Density-matrix bounds for triplet difluorocarbene (CF₂) as the C–F1 bond stretches, (6e, 6o)

The model geometry, chosen for the triplet, is C2v, with these bond lengths in Å: each C–F 1.31. Angle: F1–C–F2 120°. From there C–F1 is set to r = 1.1, 1.31, 1.6, 1.9, 2.2, 2.6 and 3.3 Å, the pieces moving rigidly. At each point H is the Coulomb Hamiltonian of 6 electrons in the 6 natural orbitals of a ³A″ CASSCF/cc-pVDZ solution, with 9 inner orbitals (7 a′, 2 a″) kept full. This finite model is defined by its integrals in double precision, and its lower bounds say nothing about the continuum.

Orbitals at 1.31 Å (Cs labels; main atomic weights):
1 (a′): σ(C–F); F 2p 64%, C 2s 28%
2 (a′): σ(C–F); F 2p 71%, C 2p 25%
3 (a′): on C; C 2p 45%, C 2s 43%
4 (a″): C 2pπ
5 (a′): σ*(C–F); C 2p 35%, C 2s 24%, F 2p 24%, non-valence 10%
6 (a′): σ*(C–F); C 2p 56%, F 2p 19%, non-valence 16%

E(r) is H's lowest triplet eigenvalue, in millihartree (mEh) from −236.617 hartree. The correlation energy will mean its depth below Φ, the high-spin determinant of these orbitals with most weight in that state. How do the lower bounds hold up along this path, and what do they prove about its shape?

Energy bounds are rounded outwards (lower ones down, upper ones up). The gaps and percentages that follow come from the printed numbers, and are rounded up where marked ≤.

⟨H⟩ is linear in the one- and two-electron density matrices (the moments), so its minimum under conditions that every state obeys is a lower bound, here certified in interval arithmetic. The minimizing moments are called the optimum. With annihilators a, occupations n = a†a and their total N, ⟨B†B⟩ ≥ 0 for any linear combination B of monomials aa (D), a†a† (Q) or a†a (G). For aaa (T1) or a†aa (T2), the three-electron terms cancel in ⟨B†B + BB†⟩ ≥ 0. With S_z = S = 1, the sum rules are ⟨X(N↑ − 4)⟩ = ⟨X(N↓ − 2)⟩ = ⟨XS₊⟩ = 0 for X = 1 or a†a.

Full CI gives the trial state Ψ (³A″), which is numerically exact, so the gaps below are the lower bounds' own slack.
r | natural occupations | weight of Φ | correlation energy | E ≤
1.1 Å | 1.99 1.98 1.00 1.00 0.02 0.01 | 0.99 | 37.9 | 21.755
1.31 Å | 1.98 1.98 1.00 1.00 0.02 0.02 | 0.98 | 47.5 | −47.696
1.6 Å | 1.98 1.94 1.00 1.00 0.05 0.02 | 0.96 | 66.3 | −18.184
1.9 Å | 1.98 1.88 1.01 1.00 0.11 0.02 | 0.90 | 91.5 | 22.884
2.2 Å | 1.98 1.93 1.00 1.00 0.07 0.02 | 0.94 | 50.6 | 33.112
2.6 Å | 1.98 1.95 1.00 1.00 0.05 0.02 | 0.96 | 43.2 | 29.605
3.3 Å | 1.98 1.95 1.00 1.00 0.05 0.02 | 0.96 | 43.3 | 28.169

Lower bounds, with each gap as a share of the correlation energy:
r | DQ | DQG | DQG+T1 | DQG+T1+T2
1.1 Å | −0.6 (59%) | 21.031 (1.9%) | 21.724 (0.082%) | 21.754 (≤ 0.0027%)
1.31 Å | −78.9 (66%) | −48.786 (2.3%) | −47.761 (0.14%) | −47.699 (0.0063%)
1.6 Å | −54.6 (55%) | −20.104 (2.9%) | −18.343 (0.24%) | −18.191 (0.011%)
1.9 Å | −14.8 (41%) | 20.22 (2.9%) | 22.558 (0.36%) | 22.871 (0.014%)
2.2 Å | 0.3 (65%) | 30.82 (4.5%) | 32.906 (0.41%) | 33.104 (0.016%)
2.6 Å | 0.1 (68%) | 27.794 (4.2%) | 29.506 (0.23%) | 29.603 (≤ 0.0047%)
3.3 Å | −0.6 (66%) | 26.456 (4.0%) | 28.094 (0.17%) | 28.168 (≤ 0.0024%)
mean seconds | 0.2 | 0.3 | 0.6 | 3.8

Next is the DQG optimum, uncertified. An eigenvalue is the least value of a condition's mean square over B with coefficients of norm 1 (– if above −10⁻⁵).
r | DQG gap | largest difference from Ψ's occupations | T1 eigenvalue | T2 eigenvalue | gap closed by T1
1.1 Å | 0.724 | 0.0004 | −0.00062 | −0.00095 | 96%
1.31 Å | 1.090 | 0.0006 | −0.0012 | −0.0018 | 94%
1.6 Å | 1.920 | 0.0025 | −0.0024 | −0.0041 | 92%
1.9 Å | 2.664 | 0.0044 | −0.0037 | −0.0062 | 88%
2.2 Å | 2.292 | 0.0064 | −0.0037 | −0.0057 | 91%
2.6 Å | 1.811 | 0.0057 | −0.0050 | −0.0071 | 95%
3.3 Å | 1.713 | 0.0058 | −0.0056 | −0.0080 | 96%

At 1.31 Å, Ψ has the leading weights |221100⟩ 0.979, |111111⟩ 0.0069, |021120⟩ 0.0027 (digits are occupations of that point's natural orbitals, in order). The DQG optimum violates T1, for example on orbitals 1, 2 [σ(C–F)], 3 [on C] and 5 [σ*(C–F)]. Take B₁ = a₅↓a₂↓a₂↑, B₂ = a₅↓a₁↓a₁↑ and B₃ = a₅↓a₃↑a₁↓ (braces are anticommutators).
rounded mean of | Ψ | DQG
{B₁†, B₁} = n₂↑n₂↓n₅↓ + (1−n₂↑)(1−n₂↓)(1−n₅↓) = 1 − n₂↑ − n₂↓ − n₅↓ + n₂↑n₂↓ + n₂↑n₅↓ + n₂↓n₅↓ | 0.00652 | 0.00744
{B₂†, B₂} = n₁↑n₁↓n₅↓ + (1−n₁↑)(1−n₁↓)(1−n₅↓) | 0.00425 | 0.00336
{B₃†, B₃} = n₁↓n₃↑n₅↓ + (1−n₁↓)(1−n₃↑)(1−n₅↓) | 0.00428 | 0.00316
{B₁†, B₂} = [n₅↓ + (1−n₅↓)]a†₂↑a†₂↓a₁↓a₁↑ = a†₂↑a†₂↓a₁↓a₁↑ | 0.00457 | 0.00479
{B₁†, B₃} = [n₅↓ + (1−n₅↓)]a†₂↑a†₂↓a₃↑a₁↓ = a†₂↑a†₂↓a₃↑a₁↓ | 0.00192 | 0.00177
{B₂†, B₃} = −[n₁↓n₅↓ − (1−n₁↓)(1−n₅↓)]a†₁↑a₃↑ = (1 − n₁↓ − n₅↓)a†₁↑a₃↑ | −0.00036 | −0.00103
For B = B₁ − 2B₂ − B₃, the last column gives ⟨B†B + BB†⟩ = 0.00744 + 4×0.00336 + 0.00316 − 4×0.00479 − 2×0.00177 − 4×0.00103 = −0.00278, against 0.00424 in Ψ. Alone, this 3×3 block gives E ≥ −48.722, closing 5.9% of the gap.

That optimum also violates T2, for example on orbitals 1, 2 [σ(C–F)], 4 [C 2pπ] and 5, 6 [σ*(C–F)]. Take B₁ = a†₄↑a₅↓a₄↓, B₂ = a†₆↑a₅↓a₂↓ and B₃ = a†₅↑a₅↓a₁↓.
rounded mean of | Ψ | DQG
{B₁†, B₁} = (1−n₄↑)n₄↓n₅↓ + n₄↑(1−n₄↓)(1−n₅↓) = n₄↑ − n₄↑n₄↓ − n₄↑n₅↓ + n₄↓n₅↓ | 0.98930 | 0.98959
{B₂†, B₂} = n₂↓n₅↓(1−n₆↑) + (1−n₂↓)(1−n₅↓)n₆↑ | 0.00631 | 0.00687
{B₃†, B₃} = n₁↓(1−n₅↑)n₅↓ + (1−n₁↓)n₅↑(1−n₅↓) | 0.00488 | 0.00465
{B₁†, B₂} = −[n₅↓ + (1−n₅↓)]a†₄↓a†₆↑a₄↑a₂↓ = −a†₄↓a†₆↑a₄↑a₂↓ | 0.01489 | 0.01146
{B₁†, B₃} = −[n₅↓ + (1−n₅↓)]a†₄↓a†₅↑a₄↑a₁↓ = −a†₄↓a†₅↑a₄↑a₁↓ | −0.02826 | −0.03278
{B₂†, B₃} = −[n₅↓ + (1−n₅↓)]a†₂↓a†₅↑a₆↑a₁↓ = −a†₂↓a†₅↑a₆↑a₁↓ | −0.00524 | −0.00554
For B = B₁ + 21B₂ + 28B₃, the last column gives ⟨B†B + BB†⟩ = 0.98959 + 441×0.00687 + 784×0.00465 + 42×0.01146 − 56×0.03278 − 1176×0.00554 = −0.20454, against 0.47851 in Ψ. Alone, this 3×3 block gives E ≥ −48.777, closing 0.8% of the gap.

At 1.9 Å, where the DQG gap is largest in mEh, Ψ has the leading weights |221100⟩ 0.900, |211110⟩ 0.058, |201120⟩ 0.017. The DQG optimum violates T1, for example on orbitals 1 [σ(C–F2)], 5 [σ*(C–F1)] and 6 [σ*(C–F2)]. For B = a₆↑a₅↓a₁↓, {B†, B} = n₁↓n₅↓n₆↑ + (1−n₁↓)(1−n₅↓)(1−n₆↑) = 1 − n₁↓ − n₅↓ − n₆↑ + n₁↓n₅↓ + n₁↓n₆↑ + n₅↓n₆↑ has the mean 0.0006 in Ψ, but −0.0009 in that optimum. Alone, this inequality gives E ≥ 20.24, closing 0.8% of the gap.

That optimum also violates T2, for example on orbitals 1 [σ(C–F2)], 2 [σ(C–F1)] and 3 [σ*(C–F1)]. Take B₁ = a†₁↓a₃↑a₁↑ and B₂ = a†₁↓a₂↑a₁↑.
rounded mean of | Ψ | DQG
{B₁†, B₁} = n₁↑(1−n₁↓)n₃↑ + (1−n₁↑)n₁↓(1−n₃↑) = n₁↓ − n₁↑n₁↓ + n₁↑n₃↑ − n₁↓n₃↑ | 0.0016 | 0.0005
{B₂†, B₂} = n₁↑(1−n₁↓)n₂↑ + (1−n₁↑)n₁↓(1−n₂↑) | 0.0014 | 0.0003
{B₁†, B₂} = [n₁↑(1−n₁↓) − (1−n₁↑)n₁↓]a†₃↑a₂↑ = (n₁↑ − n₁↓)a†₃↑a₂↑ | −0.0007 | −0.0011
In the last column the cross term's size exceeds the Cauchy–Schwarz limit √(0.0005×0.0003) = 0.0004. For B = B₁ + B₂, ⟨B†B + BB†⟩ = 0.0005 + 0.0003 − 2×0.0011 = −0.0014, against 0.0016 in Ψ. Alone, this 2×2 block gains next to nothing.

At 3.3 Å, Ψ has the leading weights |221100⟩ 0.964, |201120⟩ 0.025, |021102⟩ 0.0067. The DQG optimum violates T1, for example on orbitals 1 [σ(C–F2)], 2 [on C], 3 [C 2pπ] and 6 [σ*(C–F2)]. Take B₁ = a₃↑a₂↓a₁↓ and B₂ = a₆↑a₃↓a₁↓.
rounded mean of | Ψ | DQG
{B₁†, B₁} = n₁↓n₂↓n₃↑ + (1−n₁↓)(1−n₂↓)(1−n₃↑) = 1 − n₁↓ − n₂↓ − n₃↑ + n₁↓n₂↓ + n₁↓n₃↑ + n₂↓n₃↑ | 0.9645 | 0.9677
{B₂†, B₂} = n₁↓n₃↓n₆↑ + (1−n₁↓)(1−n₃↓)(1−n₆↑) | 0.0008 | 0.0004
{B₁†, B₂} = [n₁↓ + (1−n₁↓)]a†₂↓a†₃↑a₆↑a₃↓ = a†₂↓a†₃↑a₆↑a₃↓ | −0.0185 | −0.0461
In the last column the cross term's size exceeds the Cauchy–Schwarz limit √(0.9677×0.0004) = 0.0197. For B = B₁ + 14B₂, ⟨B†B + BB†⟩ = 0.9677 + 196×0.0004 − 28×0.0461 = −0.2447, against 0.6033 in Ψ. Alone, this 2×2 block, the better of two tried, gives E ≥ 26.688, closing 14% of the gap.

One point's lower bound and another's upper bound enclose E(3.3 Å) − E(1.31 Å), which the trial energies put at 75.865.
conditions | at least | at most | width over that
DQG | 26.456 − (−47.696) = 74.152 | 28.169 − (−48.786) = 76.955 | 3.7%
DQG+T1 | 28.094 − (−47.696) = 75.79 | 28.169 − (−47.761) = 75.93 | 0.18%
DQG+T1+T2 | 28.168 − (−47.696) = 75.864 | 28.169 − (−47.699) = 75.868 | 0.0053%
DQG proves that 1.31 Å is the lowest of these points in this orbital space, whereas DQ cannot rule out 1.6 Å.